A lower bound from overlapping impurity models for a C₈H₈ hydrocarbon with one square in the Hubbard model

The molecule is C₈H₈, with the SMILES C=CC1=C(C=C)C=C1. Its eight carbons, numbered in that order, have one π orbital each, and the eight bonds are 1–2–3–4–5–6, 7–8, 3–8 and 4–7. The Hamiltonian is H = −t Σ hᵢⱼ + U Σ nᵢ↑nᵢ↓, where hᵢⱼ = Σσ (c†ᵢσ cⱼσ + h.c.) hops along a bond. Here t = 1 and U = 1.5, so energies are in units of t.

We bound E₀, the lowest energy of this finite lattice model with eight π electrons, by writing H as small impurity models plus free electrons.

Bounds are rounded outwards (lower ones down, upper ones up, after a tiny safety margin that can shift even round values). Gaps and their percentages come from the printed numbers.

The Hückel levels are ±2.303, ±1.303, ±1 and 0 (twice), so eight free electrons leave an open shell, with two in the two orbitals at 0. The best determinant found, which breaks spin symmetry with |n↑ − n↓| up to 0.50, gives −6.564 and a Lanczos vector of spin 0 over 4900 determinants gives E₀ ≤ −6.845. The difference, 0.281, serves as the correlation energy.

Let P be the spin-summed density matrix of free electrons at a temperature τ. For τ = 0.2, the best of seven tried for single atoms, the chemical potential is 0.00 and the occupations, each rounded from its full value, are over 1.99 (×2), 1.99, 1.00 (×2), 0.01 and under 0.01 (×2). In P, atom i is tied to just one other orbital, its bath fᵢ ∝ Σ Pᵢⱼcⱼ over j ≠ i. Since 1.5n↑n↓ = 0.75(n − 1)² + 0.75(n − 1), we take from H, for each atom, the two-orbital piece 0.75(nᵢ − 1)² − vΣσ(c†ᵢσfᵢσ + h.c.), with fᵢ normalized. What remains has no interaction, and the lowest energies of all the parts add up to a lower bound, although the fᵢ overlap. A piece's lowest energy is 0.375 − √(0.140625 + 4v²). Below, fᵢ is row i of 100P, rounded and without its smallest entries, for the first of the equivalent atoms; v is tuned; and the slack is the piece's mean in the symmetry-averaged trial state less its bound.

atoms | fᵢ ∝ | v | energy ≥ | slack
1, 6 | 79c₂ − 14c₈ − 9c₄ + 5c₆ | 0.25 | −0.2501 | 0.080
2, 5 | 79c₁ + 55c₃ − 24c₇ − 4c₅ | 0.85 | −1.3659 | 0.034
3, 4 | 55c₂ + 46c₈ + 37c₄ − 9c₆ | 0.26 | −0.2662 | 0.115
7, 8 | 61c₈ + 46c₄ − 24c₂ − 14c₆ | 0.24 | −0.2342 | 0.096

The 8 pieces add up to at least −4.2328. H's one-body matrix less theirs has eigenvalues e = ±1.564, ±0.119, ±0.004 and ±0.001, and the remainder is Σ e(n − 1) over those orbitals. With 8 electrons Σ e(n − 1) is at least −3.376, so E₀ ≥ −3.376 − 4.2328 = −7.6088. The 8 pieces' slacks add up to 0.650, which is 85% of the 0.7638 between this and the upper bound.

With P unrounded, τ sets how far the baths reach. A piece can also be a bond with its baths (orthogonalized to it and each other), any one-body terms and tuned shares of U. Each bound is found and verified in about 0.08 s for atoms and 0.3 s for bonds, and gaps are shares of the correlation energy.

τ | neighbours' share of Σ Pᵢⱼ², i ≠ j | E₀ ≥ from 8 atoms | gap | E₀ ≥ from 8 bonds | gap
0.1 | 94% | −7.595 | 267% | −7.204 | 128%
0.2 | 94% | −7.595 | 267% | −7.201 | 127%
0.3 | 95% | −7.597 | 268% | −7.190 | 123%
0.5 | 97% | −7.627 | 278% | −7.163 | 113%
0.7 | 98% | −7.669 | 293% | −7.149 | 108%
1 | 99% | −7.726 | 314% | −7.143 | 106%
2 | 99.9% | −7.804 | 341% | −7.158 | 111%

At τ = 1, the 10 connected triples with their baths (up to six orbitals, 9.1 s) give E₀ ≥ −6.938, a gap of 33%. Without baths, the bounds and gaps are −9.212 (842%) for atoms, −8.430 (564%) for bonds, −7.696 (303%) for triples and −7.316 (168%) for connected sets of four. At best, −6.938 ≤ E₀ ≤ −6.845. At other U, the best of those temperatures give:

U | best determinant | E₀ ≤ | τ | E₀ ≥ from atoms | gap | τ | E₀ ≥ from bonds | gap
0.5 | −8.3024 | −8.3376 | 0.1 | −8.6512 | 891% | 0.3 | −8.4656 | 364%
1 | −7.415 | −7.549 | 0.1 | −8.110 | 419% | 0.7 | −7.785 | 176%
2 | −5.775 | −6.221 | 0.3 | −7.115 | 200% | 1 | −6.539 | 71%
4 | −3.609 | −4.393 | 0.7 | −5.565 | 149% | 1 | −4.695 | 39%
8 | −1.946 | −2.613 | 2 | −3.609 | 149% | 2 | −2.817 | 31%